Certified correlations of the spin-(1, ½, ½) Ising–Heisenberg chain of linked triangles with single-ion anisotropy

Each cell n ∈ ℤ has spins aₙ, bₙ and cₙ of lengths 1, ½ and ½ (ħ = 1), and

H = Σₙ [aᶻₙbᶻₙ + bᶻₙcᶻₙ + aᶻₙcᶻₙ + cₙ·aₙ₊₁ + (aᶻₙ)²].

Bound the mean of O = cₙ·aₙ₊₁, averaged over n, in every ground state, and then other correlations.

Bounds, including those on probabilities, are rounded outwards (lower ones down, upper ones up). Widths and probabilities come from the printed bounds.

The spectrum of O runs from −1 to 0.5. A matrix-product state of bond dimension χ = 16 has energy at most U = −0.7293 per cell. A ground state of H is a trial state for H + tΣₙO, so if that operator's energy is at least L(t), then t⟨O⟩ ≥ L(t) − U.

For t = 1, that operator is the sum of the translates of

K = aᶻ₂bᶻ₂ − 0.2 bᶻ₁cᶻ₁ + 1.2 bᶻ₂cᶻ₂ + aᶻ₂cᶻ₂ + 2 c₁·a₂ + (aᶻ₂)².

The sectors of K begin at −1.715 for total Sᶻ = 0, −(4 + √921)/20 ≈ −1.7174 for ±1, −0.717 for ±2 and 3.25 for ±3. So ⟨O⟩ ≥ (−1.718 + 0.7293)/1 ≥ −0.989.

For t = −0.25, take

K = aᶻ₂bᶻ₂ + 0.1 bᶻ₁cᶻ₁ + 0.9 bᶻ₂cᶻ₂ + aᶻ₂cᶻ₂ + 0.75 c₁·a₂ + (aᶻ₂)².

The sectors of K begin at (7 − 3√281)/80 ≈ −0.5411 for total Sᶻ = 0, −0.517 for ±1, 0.088 for ±2 and 2.625 for ±3. So ⟨O⟩ ≤ (−0.542 + 0.7293)/(−0.25) ≤ −0.749.

Averaged over translations, any state's density matrix on the consecutive sites b₁, c₁, a₂, b₂, c₂, a₃, b₃, c₃ (written b₁…c₃) has equal marginals on its first and last five spins. Minimizing the energy over all such matrices, at round values of t picked with hindsight from the optimization below, gives:

t | L(t) | ⟨O⟩
−0.2 | −0.5551 | ≤ −0.871
−0.1 | −0.6419 | ≤ −0.874
−0.05 | −0.6871 | ≤ −0.844
0.1 | −0.8270 | ≥ −0.977
0.2 | −0.9225 | ≥ −0.966
0.5 | −1.215 | ≥ −0.972

With t optimized for each side, and shown rounded, the interval closes as follows. Each row rests on separate certificates, which are not printed. At infinite t, H drops out, which leaves a bound on O alone, such as an end of its spectrum. Widths are fractions of the operator's spectral range.

best cluster tried of each length, by L(0) | L(0) | best t (lower, upper) | ⟨O⟩ | width | time
c₁…c₂ | −0.75001 | ∞, −0.294 | −1 to −0.707 | 20% | 0.08 s
b₁…c₂ | −0.75001 | 1.0, −0.28 | −0.988 to −0.761 | 15% | 0.1 s
a₁…c₂ | −0.75001 | 1.0, −0.274 | −0.988 to −0.790 | 13% | 0.2 s
c₁…c₃ | −0.7331 | 0.24, −0.13 | −0.967 to −0.875 | 6.1% | 0.7 s
b₁…c₃ | −0.7331 | 0.24, −0.135 | −0.966 to −0.877 | 5.9% | 3 s

Without any U, b₁…c₃ allows −1 to 0.5; with U = −0.317 (χ = 1), −1 to −0.070.

The same method bounds other means. The last two columns, from the density matrix that gives L(0) and from the trial state, are uncertified.

operator | spectral range | proved on b₁…c₃ | width | at L(0) | trial state
aᶻₙbᶻₙ | 1 | −0.289 to −0.211 | 7.8% | −0.250 | −0.250
bᶻₙcᶻₙ | 0.5 | −0.039 to 0.039 | 16% | 0.000 | 0.000
aᶻₙcᶻₙ | 1 | −0.103 to −0.013 | 9.0% | −0.056 | −0.045
cₙ·aₙ₊₁ | 1.5 | −0.966 to −0.877 | 5.9% | −0.928 | −0.934
(aᶻₙ)² | 1 | 0.423 to 0.577 | 15% | 0.500 | 0.500
aˣₙbˣₙ + aʸₙbʸₙ | 1.414 | −0.708 to 0.708 | 100% | 0.000 | 0.000
cˣₙaˣₙ₊₁ + cʸₙaʸₙ₊₁ | 1.414 | −0.696 to −0.651 | 3.2% | −0.678 | −0.684
aᶻₙaᶻₙ₊₁ | 2 | −0.240 to 0.388 | 31% | 0.072 | 0.295
bᶻₙbᶻₙ₊₁ | 0.5 | −0.25 to 0.25 | 100% | 0.017 | 0.250

These averages over n have consequences. The spins cₙ and aₙ₊₁ are entangled for at least some n, as −0.877 < −0.5, the limit for separable states. The spin aₙ has z component 0 with mean probability 42.3 to 57.7%. The spins cₙ and aₙ₊₁ are entangled for at least some n, as −0.651 < −0.5. The signs of ⟨bᶻₙcᶻₙ⟩, ⟨aˣₙbˣₙ + aʸₙbʸₙ⟩, ⟨aᶻₙaᶻₙ₊₁⟩ and ⟨bᶻₙbᶻₙ₊₁⟩ stay open.